Bounds on the pair-binding energy of an open chain of 7 sites in the attractive Hubbard model

The seven sites have one orbital each, and the six bonds are 1–2–…–7. The Hamiltonian is H = −t Σ hᵢⱼ + U Σ nᵢ↑nᵢ↓, where hᵢⱼ = Σσ (c†ᵢσ cⱼσ + h.c.) hops along a bond. Here t = 1 and U = −4, so energies are in units of t.

E(N) is the lowest energy of this finite lattice model with N electrons and any spin. We bound Δ = E(6) + E(4) − 2E(5).

Bounds are rounded outwards (lower ones down, upper ones up). Differences and percentages come from the printed numbers.

The one-electron levels are ±1.8478, ±1.4142, ±0.7654 and 0, so five free electrons leave an open shell, with one in the orbital at −0.7654. Site by site, the frontier orbital is (0.46, 0.35, −0.19, −0.50, −0.19, 0.35, 0.46) at −0.7654.

energy | N = 4 | N = 5 | N = 6 | second difference
free electrons | −6.5240 | −7.2894 | −8.0548 | 0.0000
least interaction energy | −8 | −8 | −12 | −4
best determinant found (upper bounds) | −10.024 | −11.475 | −14.841 | −1.915
Lanczos vector (upper bounds) | −10.861 | −12.348 | −15.583 | −1.748

The Lanczos vectors have spins 0, 1/2 and 0. To prove Δ < 0, a lower bound on E(5) must exceed the mean of its neighbours' upper bounds, −13.222. For each N we minimize ⟨H⟩ over moments for which ⟨A†B⟩ is a positive semidefinite matrix and ⟨A†(Σnᵢ − N)⟩ = 0, averaging over the symmetry (1↔7, 2↔6, 3↔5), and verify the dual solution in interval arithmetic. For N = 5 every multiplet has a member with total Sᶻ = ½, so that is fixed too. Rung 0 draws A and B from 1, cᵢσ, nᵢ, nᵢ↑nᵢ↓, cᵢ↑cᵢ↓ and the spins Sᵢ, and each later rung adds a family, all together with adjoints, spin-rotated images and i ↔ j.

rung | added | most moments | seconds | E(4) ≥ | E(5) ≥ | E(6) ≥ | Δ ≥ | Δ ≤
0 | – | 159 | 0.08 | −14.524 | −15.290 | −20.055 | −9.883 | 4.136
1 | nᵢ↓cᵢ↑ on the 7 sites | 225 | 0.09 | −11.245 | −13.059 | −16.035 | −2.584 | −0.326
2 | c†ⱼ↓cᵢ↑cᵢ↓ on the 6 bonds | 402 | 0.2 | −11.178 | −12.829 | −15.946 | −2.428 | −0.786
3 | nᵢcⱼ↑ on the 6 bonds | 667 | 0.4 | −10.948 | −12.535 | −15.713 | −1.965 | −1.374
4 | c†c and cc on all 21 pairs (the D, Q and G conditions) | 1414 | 4.0 | −10.908 | −12.456 | −15.680 | −1.892 | −1.532
5 | c†ₖ↓cᵢ↑cᵢ↓ on the 5 pairs i, k two bonds apart | 1617 | 3.6 | −10.892 | −12.438 | −15.661 | −1.857 | −1.568
6 | nᵢcₖ↑ on the 5 pairs i, k two bonds apart | 1867 | 4.9 | −10.885 | −12.426 | −15.647 | −1.836 | −1.592
7 | Sᶻᵢcⱼ↑ + S⁻ᵢcⱼ↓ on the 6 bonds | 2278 | 7.9 | −10.877 | −12.396 | −15.621 | −1.802 | −1.652
8 | the spin-½ parts of c†cc, one factor per site, on the 5 connected triples | 3427 | 20 | −10.868 | −12.374 | −15.601 | −1.773 | −1.696

Rung 1 is the first to prove Δ < 0, so no chemical potential makes N = 5 the ground state. Moving one electron between two separate copies that hold 5 each lowers their total energy by 1.696 to 1.773. Rung 4 shows that the determinants' −1.915 is too low. The last brackets on the three energies are 0.007, 0.026 and 0.018 wide, which makes that on Δ 0.077 wide, or 4.4% of the trial states' |Δ|.

Rung 7 gives these bounds when it is told less about the sector. With only the mean number fixed, it admits an equal mixture of 4 and 6 electrons, so no list of operators could prove Δ < 0.

rung 7 with | E(4) ≥ | E(5) ≥ | E(6) ≥ | Δ ≥ | Δ ≤
no condition on Sᶻ | −10.877 | −13.273 | −15.621 | −1.802 | 0.102
only ⟨Σnᵢ⟩ = N | −10.878 | −13.284 | −15.623 | −1.805 | 0.124

These are some of the last rung's uncertified moments, with the symmetry-averaged trial states' in brackets.

moment | N = 4 | N = 5 | N = 6
⟨n₁⟩ | 0.200 (0.196) | 0.392 (0.378) | 0.629 (0.618)
⟨n₂⟩ | 0.838 (0.847) | 0.990 (1.020) | 1.160 (1.185)
⟨n₃⟩ | 0.751 (0.754) | 0.736 (0.728) | 0.617 (0.587)
⟨n₄⟩ | 0.422 (0.406) | 0.762 (0.747) | 1.188 (1.219)
Σ⟨nᵢ↑nᵢ↓⟩ | 1.498 (1.497) | 1.596 (1.584) | 2.379 (2.376)

Around other electron numbers, rung 7 gives:

N | E(N) ≥ | E(N) ≤ | Δ ≥ | trial Δ | Δ ≤
2 | −5.579 | −5.578 | – | – | –
3 | −7.308 | −7.307 | −1.842 | −1.825 | −1.823
4 | −10.877 | −10.861 | 2.018 | 2.067 | 2.099
5 | −12.396 | −12.348 | −1.802 | −1.748 | −1.652
6 | −15.621 | −15.583 | 1.983 | 2.113 | 2.189
7 | −16.787 | −16.705 | −1.832 | −1.756 | −1.592
8 | −19.621 | −19.583 | 1.983 | 2.113 | 2.189
9 | −20.396 | −20.348 | – | – | –